The sixth electron miniband of a nonpolar GaN/AlGaN superlattice with ten layers in 12.5 nm

At zero in-plane momentum, an electron's envelope u(z) has H = −(d/dz) p (d/dz) + V, with p = (38.1/m) meV nm² for a relative mass m. These model layers repeat without end:

layer | material | d (nm) | V (meV) | m
1 | Al0.5Ga0.5N | 0.5 | 850 | 0.26
2 | GaN | 2 | 0 | 0.2
3 | Al0.25Ga0.75N | 0.5 | 400 | 0.23
4 | GaN | 1.5 | 0 | 0.2
5 | Al0.5Ga0.5N | 1 | 850 | 0.26
6 | GaN | 1.5 | 0 | 0.2
7 | Al0.5Ga0.5N | 0.5 | 850 | 0.26
8 | GaN | 1.5 | 0 | 0.2
9 | Al0.5Ga0.5N | 1 | 850 | 0.26
10 | Al0.1Ga0.9N | 2.5 | 160 | 0.21

Enclose miniband 6 for all Bloch vectors, in meV.

All bounds are rounded outwards (lower ones down, upper ones up). Widths, gaps and percentages come from the printed bounds.

A free (Neumann) cut lets u jump, so it can only lower the levels. A hard (Dirichlet) one forces u = 0, and can only raise them. Neither leaves any dependence on the Bloch vector. Cutting all ten interfaces leaves boxes with levels V + p(jπ/d)², from j = 0 if free and j = 1 if hard. Here p ≈ 146.5385, 190.500, 165.6522, 190.500, 146.5385, 190.500, 146.5385, 190.500, 146.5385, 181.429 and pπ²/d² ≈ 5785.11, 470.040, 6539.69, 835.627, 1446.28, 835.627, 5785.11, 835.627, 1446.28, 286.501. Rounded outwards, the free levels start 0, 0, 0, 0, 160, 400, 446 and the hard ones 447, 471, 836, 836, 836, 1307, 1881.

Cutting through the middles of layers 1, 3, 5, 7 and 9 leaves five wells.

between layers | lowest free levels ≥ | lowest hard levels ≤
1 and 3 | 94.3, 517.1, 1426.9 | 286.6, 1153.9
3 and 5 | 149.9, 763.9 | 381.6, 1532.1
5 and 7 | 200.8, 842.7 | 376.3, 1515.6
7 and 9 | 200.8, 842.7 | 376.3, 1515.6
9 and 1 | 257.7, 576.0 | 331.3, 846.9, 1707.1

Sorted, these put miniband 6 in [517.1, 846.9] and miniband 7 above 576.0, which doesn't separate them.

Each level is certified by a count. A layer's solution with end values u and w gives ⟨H − E⟩ = a(u² + w²) − 2buw, where q = √(|E − V|/p), a = pq cot qd and b = pq/sin qd (hyperbolic if E < V). Adding these forms gives an exact Schur complement, a cyclic matrix in which neighbouring interfaces couple by −b (the last by +b if u is antiperiodic). So the levels below E number Σ ⌊qd/π⌋, over layers with E > V, plus that matrix's negative pivots (Wittrick–Williams).

By Floquet theory the bottom of miniband 6 is the sixth antiperiodic level. At E = 619.5, with p and q unrounded in the later columns:

layer | E − V | q | qd | a | b
1 | −230.5 | 1.2542 | 0.627 | 330.523 | 274.715
2 | 619.5 | 1.8033 | 3.607 | 684.663 | −766.014
3 | 219.5 | 1.1511 | 0.576 | 293.887 | 350.329
4 | 619.5 | 1.8033 | 2.705 | −736.174 | 812.383
5 | −230.5 | 1.2542 | 1.254 | 216.358 | 114.165
6 | 619.5 | 1.8033 | 2.705 | −736.174 | 812.383
7 | −230.5 | 1.2542 | 0.627 | 330.523 | 274.715
8 | 619.5 | 1.8033 | 2.705 | −736.174 | 812.383
9 | −230.5 | 1.2542 | 1.254 | 216.358 | 114.165
10 | 459.5 | 1.5914 | 3.979 | 260.370 | −388.792

From the interface before layer 1, the diagonal is 590.893, 1015.186, 978.550, −442.287, −519.816, −519.816, −405.651, −405.651, −519.816, 476.728 and the corner entry −388.792. These rounded entries have pivots 591, 887, 317, −829, 276, −567, 758, −505, 787, 0.31, of the same signs as the exact ones, so the count is 2 + 3 = 5 and the bottom is above 619.5.

The top of miniband 6 is the sixth periodic level. At E = 626.2:

layer | E − V | q | qd | a | b
1 | −223.8 | 1.2358 | 0.618 | 329.461 | 275.225
2 | 626.2 | 1.8130 | 3.626 | 656.195 | −741.541
3 | 226.2 | 1.1686 | 0.584 | 292.717 | 350.933
4 | 626.2 | 1.8130 | 2.720 | −769.232 | 843.214
5 | −223.8 | 1.2358 | 1.236 | 214.502 | 114.959
6 | 626.2 | 1.8130 | 2.720 | −769.232 | 843.214
7 | −223.8 | 1.2358 | 0.618 | 329.461 | 275.225
8 | 626.2 | 1.8130 | 2.720 | −769.232 | 843.214
9 | −223.8 | 1.2358 | 1.236 | 214.502 | 114.959
10 | 466.2 | 1.6030 | 4.007 | 247.404 | −381.826

From the interface before layer 1, the diagonal is 576.865, 985.656, 948.912, −476.515, −554.730, −554.730, −439.771, −439.771, −554.730, 461.906 and the corner entry 381.826. These rounded entries have pivots 577, 854, 305, −880, 253, −607, 732, −543, 754, −0.27, of the same signs as the exact ones, so the count is 2 + 4 = 6 and the top is below 626.2.

Bisecting on the same count gives the levels for each choice of cut:

cut at | bottom ≥ | top ≤ | excess over the last row's width | time
every interface | 400 | 1307 | 1.4×10⁴% | –
every barrier | 517.1 | 846.9 | 4889% | 1.1 s
middle of layer 1 only | 613 | 761 | 2139% | 0.1 s on average
middle of layer 2 only | 357 | 657 | 4439% | –
middle of layer 3 only | 560 | 668 | 1534% | –
middle of layer 4 only | 356 | 743 | 5755% | –
middle of layer 5 only | 612.4 | 632.4 | 203% | –
middle of layer 6 only | 376 | 762 | 5740% | –
middle of layer 7 only | 619.32 | 626.38 | 6.8% | –
middle of layer 8 only | 378 | 761 | 5694% | –
middle of layer 9 only | 600.5 | 641.6 | 522% | –
middle of layer 10 only | 354 | 672 | 4711% | –
no cut | 619.55 | 626.16 | – | 0.1 s

The free cut in layer 3 loses about 60 at the bottom. Adding γu² just after it and subtracting γu² just before it changes nothing in the uncut crystal, but makes the bound 600.80 at γ = −120, 619.48 at γ = −230 and 496.29 at γ = −470 meV nm. These γ are chosen from the uncut crystal's edge state, as about half, once and twice its p(du/dz)/u ≈ −233 there.

With no cut, the bottom is also at most 619.56 and the top at least 626.15, so the width lies in [6.59, 6.61]. Miniband 5 ends in [354.78, 354.79], so the gap below lies in [264.76, 264.78]. Miniband 7 starts in [762.39, 762.40], so the gap above lies in [136.23, 136.25].